The magnetization curve of the spin-(½, 1, 1, ½) Heisenberg orthogonal-dimer chain

Each cell n ∈ ℤ has spins aₙ, bₙ, cₙ and dₙ of lengths ½, 1, 1 and ½ (ħ = 1), and

H = H₀ − h Sᶻ_total, with H₀ = Σₙ [aₙ·bₙ + aₙ·cₙ + bₙ·dₙ + cₙ·dₙ − 1.5 (bₙ·cₙ + dₙ·aₙ₊₁)].

Bound M, the ground state's Sᶻ per cell, for h ≥ 0.

Bounds on energies, M and h are rounded outwards (lower ones down, upper ones up). Widths come from the printed bounds.

Let e(h) be the ground-state energy per cell. At h = 1.5, the translates of

K = a₂·b₂ + a₂·c₂ + b₂·d₂ + c₂·d₂ − 1.5 b₂·c₂ − 0.75 d₁·a₂ − 0.75 d₂·a₃ − 1.5 aᶻ₂ − 1.5 bᶻ₂ − 1.5 cᶻ₂ − 1.5 dᶻ₂

add up to H. The lowest sectors of K begin at −6.2362 for total Sᶻ = 0 (36 states), −6.185 for 1 (30), −6.075 for 2 (17) and −5.687 for 3 (6). So e(1.5) ≥ −6.237.

Below, L ≤ e comes in the same way from clusters of up to nine spins, with optimized weights. These are separate certificates, which are not printed, and L(1.5) = −6.192 improves on the bound from K. A matrix-product state with ⟨H₀⟩ ≤ ε and magnetization m (both rounded safely) gives e ≤ U = ε − hm, rounded up. Reversing all spins shows that M ≥ 0 for h > 0. A ground state at h is a trial state at h′, so (h′ − h)M ≤ U(h) − L(h′), and the best h′ on each side gives the last column. A cluster certificate proves M = 3 for h > 3.001.

h | ε | m | U | L | proved M
0 | −4.6805 | 1 | −4.6805 | −4.692 | within ±1.01
0.25 | −4.6805 | 1 | −4.9305 | −4.9364 | 0.954 to 1.007
0.5 | −4.6805 | 1 | −5.1805 | −5.1848 | 0.977 to 1.009
0.75 | −4.6805 | 1 | −5.4305 | −5.4347 | 0.988 to 1.014
1 | −4.6805 | 1 | −5.6805 | −5.6853 | 0.992 to 1.023
1.25 | −4.6805 | 1 | −5.9305 | −5.9371 | 0.994 to 1.045
1.5 | −4.6805 | 1 | −6.1805 | −6.192 | 0.995 to 1.090
1.75 | −4.6805 | 1 | −6.4305 | −6.453 | 0.99 to 1.44
2 | −3.6762 | 1.5421 | −6.7604 | −6.79 | 1.22 to 1.85
2.25 | −2.8328 | 1.9383 | −7.1939 | −7.222 | 1.61 to 2.10
2.5 | −2.6936 | 2 | −7.6936 | −7.718 | 1.88 to 2.21
2.75 | −1.7878 | 2.3415 | −8.2269 | −8.246 | 2.03 to 2.60
3 | 0.12501 | 3 | −8.87499 | −8.87501 | 2.51 to 3
3.25 | 0.125 | 3 | −9.625 | −9.625 | 3

The trial energy −4.6805 − h exceeds L(0) by at most 0.0115 and L(1.75) by at most 0.0225, so 1 − 0.0115/h ≤ M ≤ 1 + 0.0225/(1.75 − h) in between. For 0.4375 ≤ h ≤ 1.3125, this keeps M within 0.973 to 1.052, where 1 is 1/3 of saturation. The trial state at h = 0 has, averaged over n, ⟨aᶻₙ⟩ = −0.308, ⟨bᶻₙ⟩ = 0.808, ⟨cᶻₙ⟩ = 0.808, ⟨dᶻₙ⟩ = −0.308, ⟨aₙ·bₙ⟩ = −0.734, ⟨aₙ·cₙ⟩ = −0.734, ⟨bₙ·dₙ⟩ = −0.734, ⟨cₙ·dₙ⟩ = −0.734, ⟨bₙ·cₙ⟩ = 1.000 and ⟨dₙ·aₙ₊₁⟩ = 0.162.

At h = 1, the rows 0.25 and 1.5 give (−4.9364 + 5.6805)/0.75 ≤ M ≤ (−5.6805 + 6.192)/0.5. That interval depends on the cluster (a run of sites in the order a₁, b₁, c₁, d₁, a₂, …) as follows. The row d₁…a₃ beats the −6.237 of K on the same cluster, because K has simple weights in place of the optimal ones.

best of up to three clusters of each length, by the sum of both L | L(0.25) | L(1.5) | M(1) | width, as a part of saturation | time
a₁…a₂ | −5.051 | −6.234 | 0.83 to 1.11 | 9.3% | 0.04 s
d₁…a₃ | −4.986 | −6.208 | 0.92 to 1.06 | 4.7% | 0.07 s
a₁…c₂ | −4.943 | −6.227 | 0.98 to 1.10 | 4.0% | 0.4 s
a₁…d₂ | −4.942 | −6.203 | 0.984 to 1.045 | 2.0% | 0.4 s
first table (up to 9 spins) | −4.9364 | −6.192 | 0.992 to 1.023 | 1.0% | 1 s

The rounded table can't prove an exactly flat plateau, but it limits how wide one can be. A state of magnetization M has ⟨H₀⟩ ≥ L + hM for every row of the first table. To be a ground state it must lie at or below every trial energy, which is possible only between the fields listed here for chosen values of M.

M | ⟨H₀⟩ ≥ | lowest h | highest h
0 | −4.692 | 0 | (−4.6805 + 4.692)/1 ≤ 0.02
1 | −4.6847 | 0 | (−3.6762 + 4.6847)/(1.5421 − 1) ≤ 1.87
2 | −2.718 | (−2.718 + 3.6762)/(2 − 1.5421) ≥ 2.09 | (−1.7878 + 2.718)/(2.3415 − 2) ≤ 2.73